Pairing of 24 active spin-½ atoms in shells of a 2:1 prolate trap: quasi-spin bounds

Above two frozen levels, the model keeps five levels at ε = 0, 1, 2, 3, 4 (in model units), with room for Ω = 3, 3, 6, 6, 10 time-reversed pairs. All 24 spin-½ atoms are paired (seniority 0). With p_j pairs in level j, and S₊ = Σ S_j₊ creating a pair in any state,
H = 2 p₂ + 4 p₃ + 6 p₄ + 8 p₅ − G S₊S₋, G = 0.08.
Bound the lowest energy E in this sector.

Bounds are rounded outwards (lower ones down, upper ones up), and the terms that go into them to the safe side. Gaps come from the printed numbers, unless stated otherwise.

The levels are quasi-spins 3/2, 3/2, 3, 3, 5, with S_j₊S_j₋ = p_j(Ω_j − p_j + 1). The Fermi sea p = (3, 3, 6, 0, 0) gives E ≤ 30 − 0.08·(3·1 + 3·1 + 6·1) = 29.04. The total quasi-spin is ≤ 14, so its Casimir gives S₊S₋ ≤ 12·17 = 204 and E ≥ 30 − 0.08·204 = 13.68. The state φ that attains 204 fills each level to 3/7, and has energy (3/7)·146 − 16.32 ≤ 46.252.

Pair vibrations (RPA). Close the lowest three levels, with twelve pairs and energy 30. Let b = S_j₋/√Ω_j above and S_j₊/√Ω_j below. Then b†b is at most the number of excitations and [b, b†] ≤ 1, so Bogoliubov's sum of squares for true bosons, if stable, still bounds H from below. Give the bosons the coupling 0.059, and bound the other 0.021 of G by the Casimir. The modes solve
3/z + 3/(z − 2) + 6/(z − 4) + 6/(6 − z) + 10/(8 − z) = 1/0.059.
At z = 4.9298 the left side is at most 0.60855 + 1.02397 + 6.45301 + 5.60643 + 3.25712 < 1/0.059, so this chemical potential is stable, and the roots below that are ≤ 0.1681, 2.1923 and 4.9298. Their shifts from the closed levels give the zero-point energy, so E ≥ 30 − (0.1681 − 0) − (2.1923 − 2) − (4.9298 − 4) − 0.021·204 ≥ 24.425.

Cauchy–Schwarz. Here the hole ordering S₊S₋ = S₋S₊ − 4 does better. With weights w = 0.044, 0.068, 0.246, 0.324, 0.318 of sum 1, S₋S₊ ≤ Σ S_j₋S_j₊/w_j, so H ≥ Σ f_j(p_j) + 0.32 with convex f_j:
f₁ = −(0.08/0.044)(p + 1)(3 − p), increments −1.818, 1.818, 5.455
f₂ = 2 p − (0.08/0.068)(p + 1)(3 − p), increments 0.824, 3.176, 5.529
f₃ = 4 p − (0.08/0.246)(p + 1)(6 − p), increments 2.699, 3.350, 4.000, 4.650, 5.301, 5.951
f₄ = 6 p − (0.08/0.324)(p + 1)(6 − p), increments 5.012, 5.506, 6.000, 6.494, 6.988, 7.481
f₅ = 8 p − (0.08/0.318)(p + 1)(10 − p), increments 5.987, 6.491, 6.994, 7.497, …, 10.516
The 12 smallest increments end at 5.506 (next: 5.529) and give p = (3, 2, 5, 2, 0), so E ≥ 0 + 0.4705 + 18.0487 + 9.037 − 2.5158 + 0.32 ≥ 25.360.

Two-level pieces. Write H as a sum of four pieces, each with one step of the spectrum and a share of G, so that E is at least the sum of their minima. With q pairs above level k, a piece is tridiagonal in q, for two quasi-spins that Perron–Frobenius makes maximal.
k | piece | quasi-spins | q | lowest ≥
1 | 2 q − 0.0008 S₊S₋ | 3/2, 25/2 | 9 to 12 | 17.8750
2 | 2 q − 0.0032 S₊S₋ | 3, 11 | 6 to 12 | 11.6508
3 | 2 q − 0.052 S₊S₋ | 6, 8 | 0 to 12 | −1.8056
4 | 2 q − 0.024 S₊S₋ | 9, 5 | 0 to 10 | −2.3026
Piece 1 has diagonal (17.8752, 19.8688, 21.8656, 23.8656) and off-diagonal −0.0008·(√480, √660, √504). Shifted by −17.8750, its pivots are 0.000200, 0.458, 3.99, 6.0 > 0.
Piece 2 has diagonal (11.6544, 13.6096, 15.5776, 17.5584, 19.552, 21.5584, 23.5776) and off-diagonal −0.0032·(√672, √1200, √1512, √1560, √1320, √792). Shifted by −11.6508, its pivots are 0.00360, 0.0473, 3.67, 5.90, 7.90, 9.91, 12 > 0.
Summing all four, E ≥ 25.417.

Barta. No off-diagonal element of H is positive, so E is at least the least local energy Hψ/ψ of any ψ > 0. With the amplitude Π x_j^p_j on each placement of the 12 pairs, Hψ/ψ = Σ 2ε_j p_j − G[12 + (Σ p_j/x_j)(Σ (Ω_j − p_j) x_j)]. For x = 1, 1, 0.694, 0.218, 0.154, the five lowest of the 663 fillings p and the highest are
(0, 0, 0, 2, 10): 92 − 0.08·(12 + 74.1094·11.036) ≥ 25.610
(0, 0, 0, 3, 9): 90 − 0.08·(12 + 72.2031·10.972) ≥ 25.663
(0, 0, 0, 4, 8): 88 − 0.08·(12 + 70.2967·10.908) ≥ 25.696
(3, 3, 6, 0, 0): 30 − 0.08·(12 + 14.6456·2.848) ≥ 25.703
(0, 0, 0, 6, 6): 84 − 0.08·(12 + 66.484·10.78) ≥ 25.704
(0, 1, 6, 0, 5): 66 − 0.08·(12 + 42.1131·7.078) ≥ 41.193
So E ≥ 25.610.

The projected BCS state (S₁₊ + 0.64 S₂₊ + 0.29 S₃₊ + 0.054 S₄₊ + 0.025 S₅₊)¹²|0⟩/12! has a squared norm of about 9.19×10⁻⁸, the t¹² coefficient of (1 + t)³ (1 + 0.4096 t)³ (1 + 0.0841 t)⁶ (1 + 0.002916 t)⁶ (1 + 0.000625 t)¹⁰. It has ⟨p⟩ ≈ 2.96, 2.91, 5.15, 0.714, 0.271 and, from unrounded values, Σ 2ε_j⟨p_j⟩ ≤ 32.85877 and ⟨S₊S₋⟩ ≥ 59.28062, so E ≤ 32.85877 − 0.08·59.28062 ≤ 28.1164. Barta's least and greatest local energies Hψ/ψ for a converged ψ > 0 (663 components, 30 ms) give 28.0464 ≤ E ≤ 28.0465, with ⟨p⟩ ≈ 2.96, 2.90, 5.16, 0.701, 0.277. That upper bound is a gain of 0.9935 on the sea, of which this projected state misses 7.0%.

The column G = 0.08 gives the gap from each lower bound above to 28.0465, as a share of that gain. The other two use their own gains, and retuned, unrounded bounds.
method | G = 0.02 | G = 0.08 | G = 0.32 | time
Casimir | 16434% | 1446% | 78% | <1 ms
bosons | 1.9% | 365% | 47% | 0.1 s
Cauchy–Schwarz | 1512% | 270% | 48% | 70 ms
two-level pieces | 130% | 265% | 8.8% | 0.2 s
Barta | 781% | 245% | 7.2% | 0.1 s